Building a superpotential for the Cornell potential for charmonium, one function at a time

In the continuum in three dimensions, H = −0.625∇² + V(r), in GeV and GeV⁻¹, for two quarks of mass 1.6, with V(r) = −0.4/r + 0.2r. Bound the lowest level E with ℓ = 2 and with ℓ = 4 by factorizing H. Errors are relative to the kinetic energy.

Bounds are rounded outwards (lower ones down, upper ones up). Errors come from the printed numbers, unless stated otherwise; those marked "under" are worst cases, rounded up.

For ℓ = 2 and any φ(r), let A = d/dr − 3/r + φ. On reduced radial functions H = 0.625A†A + L, where L = V + 0.625(φ′ + 6φ/r − φ²), so E ≥ inf L (Barta), as A†A ≥ 0. If the solution of Au = 0 has a finite norm and energy, it gives the upper bound ⟨L⟩. Maximizing inf L is a convex problem. Of 32 candidate terms, each step adds the one that does best and can be rounded and proved in interval arithmetic, with near ties going to the shorter formula. A few of the others, picked by rank, are compared with it, using unrounded and uncertified optima. The tables give each step's bounds, L at a few radii, and the time to round and prove the lower bound. Errors are measured from the middle of the node count's interval.

1. Alone, √(1 + r) leaves an error of 8.1%. Using a constant instead would make it 2.5 times as large, and using 1/(10 + r) instead would make it 3.5 times as large. With φ = 0.38√(1 + r), L = −0.4/r − 0.09025 + 0.10975r + 1.425√(1 + r)/r + 0.11875/√(1 + r) ≥ 1.097, tightest at r ≈ 3.8. Here u = r³ exp(−19(1 + r)^(3/2)/75).
2. Adding r/√(100 + r²) removes 97% of the error. That gain would be 96% as large with e^(−0.1r), 77% with a constant and under 1% with 1/r. With φ = 0.166√(1 + r) + 1.2865r/√(100 + r²), L = −0.4/r − 0.0172225 + 0.1827775r + 0.6225√(1 + r)/r + 0.051875/√(1 + r) − 0.26694875r√(1 + r)/√(100 + r²) + 5.6284375/√(100 + r²) − 1.03442640625r²/(100 + r²) − 0.8040625r²/(100 + r²)^(3/2) ≥ 1.1325, tightest at r ≈ 2.8 and 5.1. Here u = r³ exp(−83(1 + r)^(3/2)/750 − 1.2865√(100 + r²)).
3. Adding e^(−0.1r) removes 75% of the error. That gain would be 95% as large with a constant, 22% with √r and under 1% with 1/r. With φ = 0.42√(1 + r) + 0.3218r/√(100 + r²) − 0.3133e^(−0.1r), φ′ = 0.21/√(1 + r) + 32.18/(100 + r²)^(3/2) + 0.03133e^(−0.1r) and L ≥ 1.13331, tightest at r ≈ 2.7 and 4.8.
4. Adding r/√(1 + r²) removes 97% of the error. That gain would be 98% as large with a constant. With φ = 0.53√(1 + r) − 0.0666r/√(100 + r²) − 0.42106e^(−0.1r) − 0.030218r/√(1 + r²), φ′ = 0.265/√(1 + r) − 6.66/(100 + r²)^(3/2) + 0.042106e^(−0.1r) − 0.030218/(1 + r²)^(3/2) and L ≥ 1.1335656, tightest at r ≈ 1.8, 3.5 and 5.9.

A validated node count gives 1.133574286 < E < 1.133574287, with a kinetic energy near 0.452.
step | lower | error | upper | error | L(1) | L(2.8) | L(3.9) | L(5.2) | L(7) | time
1 | 1.097 | 8.1% | 1.1368 | 0.71% | 1.719 | 1.127 | 1.098 | 1.134 | 1.239 | 10 ms
2 | 1.1325 | 0.24% | 1.133586 | 0.0026% | 1.1940 | 1.1325 | 1.1330 | 1.1326 | 1.1412 | 50 ms
3 | 1.13331 | 0.058% | 1.13357524 | 0.00021% | 1.14141 | 1.13334 | 1.13341 | 1.13336 | 1.13643 | 80 ms
4 | 1.1335656 | 0.0019% | 1.1335742882 | under 5×10⁻⁷% | 1.13472 | 1.1335730 | 1.1335672 | 1.1335700 | 1.1336126 | 0.1 s

Refitting without one term multiplies the final unrounded error by 140 (√(1 + r)), 4.5 (r/√(100 + r²)), 110 (e^(−0.1r)) and 29 (r/√(1 + r²)). At step 4 the dual optimum (uncertified), the lowest-energy distribution that these terms can't rule out, puts probabilities 0.085, 0.644 and 0.271 at r ≈ 1.80, 3.51 and 5.72. Its ⟨r⟩ ≈ 3.96 and ⟨V⟩ ≈ 0.681 compare with the true 3.96 and 0.682.

For ℓ = 4, L = V + 0.625(φ′ + 10φ/r − φ²).

1. Alone, √(1 + r) leaves an error of 5.3%. Using a constant instead would make it 2.6 times as large, and using 1/(20 + r) instead would make it 3.3 times as large. With φ = 0.38√(1 + r), L = −0.4/r − 0.09025 + 0.10975r + 2.375√(1 + r)/r + 0.11875/√(1 + r) ≥ 1.587, tightest at r ≈ 5.4. Here u = r⁵ exp(−19(1 + r)^(3/2)/75).
2. Adding r/(400 + r²) removes 98% of the error. That gain would be 99% as large with r e^(−0.0025r²). With φ = 0.143√(1 + r) + 46.86r/(400 + r²), L = −0.4/r − 0.012780625 + 0.187219375r + 0.89375√(1 + r)/r + 0.0446875/√(1 + r) − 8.376225r√(1 + r)/(400 + r²) + 322.1625/(400 + r²) − 1430.98725r²/(400 + r²)² ≥ 1.61767, tightest at r ≈ 4.1 and 6.5. Here u = r⁵ (400 + r²)^(−23.43) exp(−143(1 + r)^(3/2)/1500).
3. Adding e^(−0.05r) removes 73% of the error. That gain would be 82% as large with 1/(20 + r). With φ = 0.4√(1 + r) + 15.57r/(400 + r²) − 0.33564e^(−0.05r), φ′ = 0.2/√(1 + r) − 15.57(20 + r)(r − 20)/(400 + r²)² + 0.016782e^(−0.05r) and L ≥ 1.61824, tightest at r ≈ 4.1 and 6.7.

A validated node count gives 1.618454246 < E < 1.618454247, with a kinetic energy near 0.591.
step | lower | error | upper | error | L(3) | L(4.2) | L(5.5) | L(6.9) | L(9) | time
1 | 1.587 | 5.3% | 1.6213 | 0.48% | 1.748 | 1.617 | 1.588 | 1.619 | 1.725 | 9 ms
2 | 1.61767 | 0.13% | 1.618465 | 0.0018% | 1.62154 | 1.61773 | 1.61797 | 1.61780 | 1.6291 | 50 ms
3 | 1.61824 | 0.036% | 1.61845495 | 0.00012% | 1.61930 | 1.61825 | 1.61836 | 1.61826 | 1.62131 | 90 ms

At step 2 the dual optimum (uncertified), the lowest-energy distribution that these terms can't rule out, puts probabilities 0.40 and 0.60 at r ≈ 4.01 and 6.54. Its ⟨r⟩ ≈ 5.53 and ⟨V⟩ ≈ 1.03 compare with the true 5.52 and 1.03.

These factorizations alone put the excitation energy between 0.48466 and 0.48489.